Charge transfer with three strictly correlated electrons on 9 sites of a triangular lattice

A finite lattice model has three electrons, at most one per site. Along two unit vectors at 60°, the sites are A (1,0), B (2,0), C (1,1), D (0,2), E (8,0), F (7,1), G (7,2), H (6,3), J (7,3):

  A B           E
   C           F
  D             G
               H J

The Coulomb pair energy 60/r is rounded to w = 60, 35, 30, 23, 11, 10, 10, 10, 9, 9, 8, 8, 8 at squared distances r² = 1, 3, 4, 7, 31, 36, 37, 39, 43, 49, 52, 57, 63. For 0 ≤ x ≤ 0.55 the mean occupations are ρ = A 0.05 + x, B 0.05 + x, C 0.1, D 0.05 + x, E 0.55 − x, F 1 − x, G 0.55 − x, H 0.35, J 0.3. A plan is a mixture of configurations (lists of occupied sites) with these means, and V(x) is the least mean repulsion of any plan.

The pair energies are
   B  C  D  E  F  G  H  J
A 60 60 35  9  9  8  9  8
B    60 30 10 11 10 10  9
C       60  9 10  9 10  8
D           8  9  9  9  8
E             60 35 23 23
F                60 35 30
G                   60 60
H                      60

Lower bounds. For a potential u on the sites, let c be the least of repulsion minus summed u over the 84 configurations. Averaging over a plan gives V(x) ≥ c + Σ u_i ρ_i(x), a line of slope u_A + u_B + u_D − u_E − u_F − u_G. Each u below is optimal at the stated x, and a configuration that attains c is in brackets.
1. At x = 0, u = (0, 4, 2, 1, 78, 115, 115, 78, 73) has c = 77 − 230 = −153 (AFG) and Σuρ = 270.8 − 303x, so V ≥ 117.8 − 303x.
2. At x = 0.55, u = (41, 38, 37, 11, 0, 8, 6, 7, 5) has c = 80 − 87 = −7 (ABF) and Σuρ = 23.45 + 76x, so V ≥ 16.45 + 76x.
3. Lines 1 and 2 cross at x ≈ 0.27, where u = (0, 3, 1, 0, 30, 55, 30, 6, 0) has c = 52 − 60 = −8 (AEG) and Σuρ = 90.35 − 112x, so V ≥ 82.35 − 112x.
4. Lines 1 and 3 cross at x ≈ 0.19, where u = (0, 3, 1, 0, 65, 90, 90, 66, 60) has c = 52 − 155 = −103 (AEG) and Σuρ = 216.6 − 242x, so V ≥ 113.6 − 242x.
5. Lines 2 and 3 cross at x ≈ 0.35, where u = (0, 3, 1, 0, 6, 19, 18, 6, 0) has c = 52 − 24 = 28 (AEG) and Σuρ = 34.55 − 40x, so V ≥ 62.55 − 40x.
6. Lines 1 and 4 cross at x ≈ 0.07, where u = (0, 4, 2, 1, 67, 104, 104, 78, 73) has c = 77 − 208 = −131 (AFG) and Σuρ = 247.7 − 270x, so V ≥ 116.7 − 270x.
7. Lines 3 and 4 cross at x ≈ 0.24, where u = (0, 3, 1, 0, 65, 90, 65, 41, 35) has c = 52 − 130 = −78 (AEG) and Σuρ = 186.6 − 217x, so V ≥ 108.6 − 217x.
8. Lines 2 and 5 cross at x ≈ 0.40, where u = (7, 9, 8, 6, 0, 12, 11, 11, 5) has c = 41 − 18 = 23 (AEH) and Σuρ = 25.3 − x, so V ≥ 48.3 − x.
9. Lines 4 and 6 cross at x ≈ 0.11, where u = (0, 4, 2, 1, 67, 93, 93, 67, 62) has c = 77 − 186 = −109 (AFG) and Σuρ = 223.5 − 248x, so V ≥ 114.5 − 248x.
10. Lines 5 and 8 cross at x ≈ 0.37, where u = (2, 4, 3, 1, 6, 18, 17, 6, 0) has c = 52 − 25 = 27 (AEG) and Σuρ = 33.4 − 34x, so V ≥ 60.4 − 34x.
11. Lines 2 and 8 cross at x ≈ 0.41, where u = (35, 32, 36, 11, 0, 12, 11, 11, 5) has c = 77 − 82 = −5 (ACG) and Σuρ = 30.9 + 55x, so V ≥ 25.9 + 55x.
12. Lines 4 and 9 cross at x = 0.15, where u = (0, 4, 2, 1, 66, 92, 92, 67, 61) has c = 77 − 184 = −107 (AFG) and Σuρ = 221.1 − 245x, so V ≥ 114.1 − 245x.

Upper bounds. At both ends, and wherever the highest line changes, a plan attains it:
x = 0: 0.3 EFJ + 0.2 FGH + 0.15 EFH + 0.1 CFG + 0.1 EFG + 0.05 AFG + 0.05 BFG + 0.05 DFG costs 0.3·113 + 0.2·155 + 0.15·118 + 0.1·79 + 0.1·155 + 0.05·77 + 0.05·81 + 0.05·78 = 117.8.
Lines 1 and 6, x = 1.1/33 = 1/30: 0.3 EFJ + 11/60 EFH + 2/15 FGH + 0.1 CFG + 1/12 AFG + 1/12 BFG + 1/12 DFG + 1/30 EGH costs 0.3·113 + (11/60)·118 + (2/15)·155 + 0.1·79 + (1/12)·77 + (1/12)·81 + (1/12)·78 + (1/30)·118 = 107.7.
Lines 6 and 9, x = 2.2/22 = 0.1: 0.25 EFH + 0.15 AFG + 0.15 BFJ + 0.15 DFG + 0.1 EFJ + 0.1 EGH + 0.05 CFG + 0.05 CFJ costs 0.25·118 + 0.15·77 + 0.15·50 + 0.15·78 + 0.1·113 + 0.1·118 + 0.05·79 + 0.05·48 = 89.7.
Lines 9 and 12, x = 0.4/3 = 2/15: 17/60 EFH + 11/60 AFG + 11/60 BFJ + 0.1 CFJ + 0.1 DFG + 1/15 DEG + 1/15 EGH + 1/60 DFJ costs (17/60)·118 + (11/60)·77 + (11/60)·50 + 0.1·48 + 0.1·78 + (1/15)·52 + (1/15)·118 + (1/60)·47 = 2443/30.
Lines 12 and 4, x = 0.5/3 = 1/6: 13/60 AFG + 13/60 BFJ + 13/60 EFH + 7/60 DEG + 0.1 DFH + 1/12 CFJ + 1/30 EGH + 1/60 CEG costs (13/60)·77 + (13/60)·50 + (13/60)·118 + (7/60)·52 + 0.1·53 + (1/12)·48 + (1/30)·118 + (1/60)·53 = 1099/15.
Lines 4 and 7, x = 5/25 = 0.2: 0.2 BFJ + 0.2 DFH + 0.15 AFG + 0.15 EFH + 0.1 AFJ + 0.1 CEG + 0.05 BEG + 0.05 DEG costs 0.2·50 + 0.2·53 + 0.15·77 + 0.15·118 + 0.1·47 + 0.1·53 + 0.05·55 + 0.05·52 = 65.2.
Lines 7 and 3, x = 26.25/105 = 0.25: 0.25 AFJ + 0.25 DFH + 0.15 BEG + 0.1 BFH + 0.1 CEG + 0.05 AFG + 0.05 BFJ + 0.05 DEF costs 0.25·47 + 0.25·53 + 0.15·55 + 0.1·56 + 0.1·53 + 0.05·77 + 0.05·50 + 0.05·77 = 54.35.
Lines 3 and 5, x = 19.8/72 = 0.275: 0.3 AFJ + 0.25 DFH + 0.15 BEG + 0.1 BFH + 0.1 CEG + 0.075 BDF + 0.025 AEG costs 0.3·47 + 0.25·53 + 0.15·55 + 0.1·56 + 0.1·53 + 0.075·50 + 0.025·52 = 51.55.
Lines 5 and 10, x = 2.15/6 = 43/120: 0.225 AFJ + 11/60 AFH + 1/6 BDG + 19/120 BDF + 1/12 BEH + 1/12 DEH + 0.075 CFJ + 0.025 CEG costs 0.225·47 + (11/60)·53 + (1/6)·49 + (19/120)·50 + (1/12)·43 + (1/12)·40 + 0.075·48 + 0.025·53 = 2893/60.
Lines 10 and 8, x = 12.1/33 = 11/30: 0.25 AFJ + 11/60 BDG + 1/6 AFH + 1/6 BDF + 1/15 BEH + 1/15 DEH + 0.05 CEH + 0.05 CFJ costs 0.25·47 + (11/60)·49 + (1/6)·53 + (1/6)·50 + (1/15)·43 + (1/15)·40 + 0.05·42 + 0.05·48 = 719/15.
Lines 8 and 11, x = 22.4/56 = 0.4: 0.3 AFJ + 0.2 BDF + 0.15 BDG + 0.1 AFH + 0.1 BDH + 0.1 CEH + 0.05 AEH costs 0.3·47 + 0.2·50 + 0.15·49 + 0.1·53 + 0.1·49 + 0.1·42 + 0.05·41 = 47.9.
Lines 11 and 2, x = 9.45/21 = 0.45: 0.3 AFJ + 0.25 BDF + 0.25 BDH + 0.1 ACG + 0.1 AEH costs 0.3·47 + 0.25·50 + 0.25·49 + 0.1·77 + 0.1·41 = 50.65.
x = 0.55: 0.2 ADF + 0.2 BDH + 0.2 BDJ + 0.15 ABH + 0.1 ACF + 0.1 AFJ + 0.05 ABF costs 0.2·53 + 0.2·49 + 0.2·47 + 0.15·79 + 0.1·79 + 0.1·47 + 0.05·80 = 58.25.
Mixing neighbouring plans attains it in between, so V is exact throughout. Its greatest sag below its end-to-end chord is 36.48, and relative to that the largest gap was 43% with 2 lines, 20% with 3, 15% with 4, 3.4% with 5 to 7, 2.1% with 8 to 10 and 0.14% with 11.

At a kink two potentials are optimal, so their difference stops a combination of counts n from fluctuating:
x | slope | in every optimal plan
1/30 | −303 → −270 | n(EFG) = 2
0.1 | −270 → −248 | n(FGHJ) = 2
2/15 | −248 → −245 | n(EFGJ) = 2
1/6 | −245 → −242 | n(A) − n(FG) = −1
0.2 | −242 → −217 | n(GHJ) = 1
0.25 | −217 → −112 | n(ABCD) = 1
0.275 | −112 → −40 | 3n(F) + 2n(E) + n(G) = 3, and also n(EF) = 1
43/120 | −40 → −34 | 2n(AC) + n(BD) − n(FG) = 1
11/30 | −34 → −1 | n(EFG) = 1
0.4 | −1 → 55 | 28n(AC) + 23n(B) + 5n(D) = 28, and also n(ABC) = 1
0.45 | 55 → 76 | 6n(AB) + n(C) − 4n(FH) − 5n(G) = 2, and also n(AB) = 1
For any bias b between −217 and −112, V(x) − bx is least at x = 0.25.